Density-matrix bounds for singlet MgSe as its bond stretches, (8e, 8o)

The bond length is set to r = 1.9, 2.27, 2.7, 3.3, 3.9, 4.5 and 5.7 Å. At each point H is the Coulomb Hamiltonian of 8 electrons in the 8 natural orbitals of a ¹A₁ CASSCF/cc-pVDZ solution, with 19 inner orbitals (10 a₁, 1 a₂, 4 b₁, 4 b₂) kept full. The orbitals are instead those of ¹B₁ at 3.3 Å. This finite model is defined by its integrals in double precision, and its lower bounds say nothing about the continuum.

Orbitals at 2.27 Å (C2v labels; main atomic weights; outer means beyond the valence shells):
1 (a₁): Se 4sσ
2 (b₂), 3 (b₁): Se 4pπ
4 (a₁): σ; Se 4p 56%, Mg 3s 37%
5 (a₁): σ*; Mg 3s 50%, Se 4p 40%
6 (b₁), 7 (b₂): partly outer π
8 (a₁): outer Se d

E(r) is H's lowest singlet eigenvalue, in millihartree (mEh) from −2599.409 hartree. The correlation energy will mean its depth below Φ, the closed-shell determinant of these orbitals with most weight in that state (or the lowest, where none has any). How do the lower bounds hold up along this path, and do MP2 or coupled cluster fall below them?

Energy bounds are rounded outwards (lower ones down, upper ones up), and MP2, CCSD and CCSD(T) energies towards E. The bounds' gaps, and the percentages that follow, come from the printed numbers.

⟨H⟩ is linear in the one- and two-electron density matrices (the moments), so its minimum under conditions that every state obeys is a lower bound, here certified in interval arithmetic. The minimizing moments are called the optimum. With annihilators a, occupations n = a†a and their total N, ⟨B†B⟩ ≥ 0 for any linear combination B of monomials aa (D), a†a† (Q) or a†a (G). For aaa (T1) or a†aa (T2), the three-electron terms cancel in ⟨B†B + BB†⟩ ≥ 0. The moments are spin-invariant, and obey the sum rules ⟨X(N − 8)⟩ = ⟨XS_z⟩ = 0 for X = 1 or a†a.

Full CI gives the trial state Ψ, which is numerically exact, so the gaps below are the lower bounds' own slack.
r | state | natural occupations | weight of Φ | correlation energy | E ≤
1.9 Å | ¹A₁ | 2.00 1.97 1.97 1.92 0.07 0.03 0.03 0.01 | 0.93 | 68.5 | −15.003
2.27 Å | ¹A₁ | 1.99 1.97 1.97 1.87 0.12 0.03 0.03 0.01 | 0.91 | 75.2 | −75.093
2.7 Å | ¹A₁ | 1.99 1.98 1.98 1.76 0.24 0.02 0.02 0.01 | 0.86 | 80.3 | −56.811
3.3 Å | ¹B₁ | 1.99 1.99 1.96 1.00 1.00 0.03 0.01 0.01 | < 0.01 | 220 | −26.220
3.9 Å | ¹A₁ | 1.97 1.91 1.80 1.80 0.41 0.07 0.02 0.02 | 0.75 | 73.5 | −0.273
4.5 Å | ¹A₁ | 1.98 1.92 1.73 1.73 0.53 0.08 0.02 0.02 | 0.69 | 76.6 | 2.984
5.7 Å | ¹A₁ | 1.98 1.92 1.71 1.71 0.58 0.08 0.02 0.02 | 0.67 | 77.8 | 4.036
At 3.3 Å, Φ is a poor reference. It may lie well above the Hartree–Fock determinant, which would make the relative gaps there look smaller.

Lower bounds, with each gap as a share of the correlation energy:
r | DQ | DQG | DQG+T1 | DQG+T1+T2
1.9 Å | −309 (429%) | −29.82 (22%) | −20.65 (8.2%) | −15.370 (0.54%)
2.27 Å | −409 (444%) | −90.29 (20%) | −81.54 (8.6%) | −75.504 (0.55%)
2.7 Å | −392 (417%) | −77.3 (26%) | −66.82 (12%) | −57.280 (0.58%)
3.3 Å | −322 (134%) | −46.7 (9.3%) | −36.69 (4.8%) | −26.902 (0.31%)
3.9 Å | −371 (504%) | −24.9 (34%) | −11.18 (15%) | −0.820 (0.74%)
4.5 Å | −398 (523%) | −16.78 (26%) | −5.38 (11%) | 2.644 (0.44%)
5.7 Å | −435 (564%) | −13.98 (23%) | −3.47 (9.6%) | 3.757 (0.36%)
mean seconds | 0.2 | 0.3 | 0.7 | 3.7

Next is the DQG optimum, uncertified. An eigenvalue is the least value of a condition's mean square over B with coefficients of norm 1 (– if above −10⁻⁵). At 2.7 Å, 3.3 Å, 3.9 Å, 4.5 Å and 5.7 Å another singlet is so close that the optimum may resemble a mixture of states.
r | DQG gap | largest difference from Ψ's occupations | T1 eigenvalue | T2 eigenvalue | gap closed by T1
1.9 Å | 14.817 | 0.021 | −0.0090 | −0.015 | 62%
2.27 Å | 15.197 | 0.050 | −0.011 | −0.016 | 58%
2.7 Å | 20.489 | 0.42 | −0.0091 | −0.012 | 51%
3.3 Å | 20.48 | 0.35 | −0.010 | −0.015 | 49%
3.9 Å | 24.627 | 0.45 | −0.034 | −0.043 | 56%
4.5 Å | 19.764 | 0.33 | −0.022 | −0.027 | 58%
5.7 Å | 18.016 | 0.30 | −0.016 | −0.018 | 58%

At 2.27 Å, Ψ has the leading weights |22220000⟩ 0.905, |22202000⟩ 0.047, |21211010⟩ 0.0079 (digits are occupations of that point's natural orbitals, in order). The DQG optimum violates T1, for example on orbitals 2, 3 [Se 4pπ] and 7 [partly outer π]. For B = a₇↑a₃↑a₂↑ (braces are anticommutators), {B†, B} = n₂↑n₃↑n₇↑ + (1−n₂↑)(1−n₃↑)(1−n₇↑) = 1 − n₂↑ − n₃↑ − n₇↑ + n₂↑n₃↑ + n₂↑n₇↑ + n₃↑n₇↑ has the mean 0.003 in Ψ, but −0.002 in that optimum. Alone, this inequality gives E ≥ −90.06, closing 1.5% of the gap.

That optimum also violates T2, for example on orbitals 2 [Se 4pπ], 5 [σ*] and 7 [partly outer π]. Take B₁ = a†₇↓a₅↑a₂↑ and B₂ = a†₅↓a₇↑a₂↑.
rounded mean of | Ψ | DQG
{B₁†, B₁} = n₂↑n₅↑(1−n₇↓) + (1−n₂↑)(1−n₅↑)n₇↓ = n₇↓ + n₂↑n₅↑ − n₂↑n₇↓ − n₅↑n₇↓ | 0.059 | 0.077
{B₂†, B₂} = n₂↑(1−n₅↓)n₇↑ + (1−n₂↑)n₅↓(1−n₇↑) | 0.003 | 0.000
{B₁†, B₂} = −[n₂↑ + (1−n₂↑)]a†₅↑a†₅↓a₇↓a₇↑ = −a†₅↑a†₅↓a₇↓a₇↑ | −0.011 | −0.016
In the last column B₂ has a mean square of about zero, which by Cauchy–Schwarz leaves no room for such a cross term. For B = B₁ + 4B₂, ⟨B†B + BB†⟩ = 0.077 + 16×0.000 − 8×0.016 = −0.051, against 0.019 in Ψ. Alone, this 2×2 block gives E ≥ −90.22, closing 0.5% of the gap.

At 3.9 Å, where the DQG gap is largest in mEh, Ψ has the leading weights |22220000⟩ 0.753, |22202000⟩ 0.087, |22022000⟩ 0.087. The DQG optimum violates T1, for example on orbitals 2 [Mg 3sσ] and 6 [Mg 3pσ]. For B = a₆↑a₂↓a₂↑, {B†, B} = n₂↑n₂↓n₆↑ + (1−n₂↑)(1−n₂↓)(1−n₆↑) = 1 − n₂↑ − n₂↓ − n₆↑ + n₂↑n₂↓ + n₂↑n₆↑ + n₂↓n₆↑ has the mean 0.011 in Ψ, but −0.012 in that optimum. Alone, this inequality gives E ≥ −24.5, closing 1.6% of the gap.

That optimum also violates T2, for example on orbitals 1 [Se 4sσ] and 3, 4 [Se 4pπ]. For B = a†₁↓a₄↑a₃↑, {B†, B} = (1−n₁↓)n₃↑n₄↑ + n₁↓(1−n₃↑)(1−n₄↑) = n₁↓ − n₁↓n₃↑ − n₁↓n₄↑ + n₃↑n₄↑ has the mean 0.004 in Ψ, but −0.008 in that optimum. Alone, this inequality gives E ≥ −24.6, closing 1.2% of the gap.

At 5.7 Å, Ψ has the leading weights |22220000⟩ 0.671, |22202000⟩ 0.132, |22022000⟩ 0.132. The DQG optimum violates T1, for example on orbitals 2 [Mg 3sσ] and 6 [Mg 3pσ]. For B = a₆↑a₂↓a₂↑, {B†, B} = n₂↑n₂↓n₆↑ + (1−n₂↑)(1−n₂↓)(1−n₆↑) = 1 − n₂↑ − n₂↓ − n₆↑ + n₂↑n₂↓ + n₂↑n₆↑ + n₂↓n₆↑ has the rounded mean 0.000 in Ψ, but −0.015 in that optimum. Alone, this inequality, the better of two tried, gives E ≥ −12.08, closing 11% of the gap.

MP2, CCSD (iterated from the CISD amplitudes) and CCSD(T) are floating-point values for the same H, on the restricted Hartree–Fock solution that Φ relaxes to. A – means that the method was not run, the reference being too poor, or did not converge.
r | HOMO–LUMO gap (hartree) | MP2 | CCSD | CCSD(T)
1.9 Å | 0.39 | −3.6 | −13.40 | −14.60
2.27 Å | 0.30 | −61.5 | −73.0 | −74.54
2.7 Å | 0.25 | −35.0 | −54.1 | −56.19
3.3 Å | – | – | – | –
3.9 Å | 0.23 | 30.3 | 0.56 | 0.15
4.5 Å | 0.21 | 37.8 | 3.68 | 3.47
5.7 Å | 0.20 | 40.5 | 4.62 | 4.60
All the values shown lie above the upper bounds, and so above E.

One point's lower bound and another's upper bound enclose E(5.7 Å) − E(2.27 Å), which the trial energies put at 79.129.
conditions | at least | at most | width over that
DQG | −13.98 − (−75.093) = 61.113 | 4.036 − (−90.29) = 94.326 | 42%
DQG+T1 | −3.47 − (−75.093) = 71.623 | 4.036 − (−81.54) = 85.576 | 18%
DQG+T1+T2 | 3.757 − (−75.093) = 78.85 | 4.036 − (−75.504) = 79.54 | 0.87%
DQG+T1 proves that 2.27 Å is the lowest of these points in this orbital space, whereas DQG cannot rule out 2.7 Å.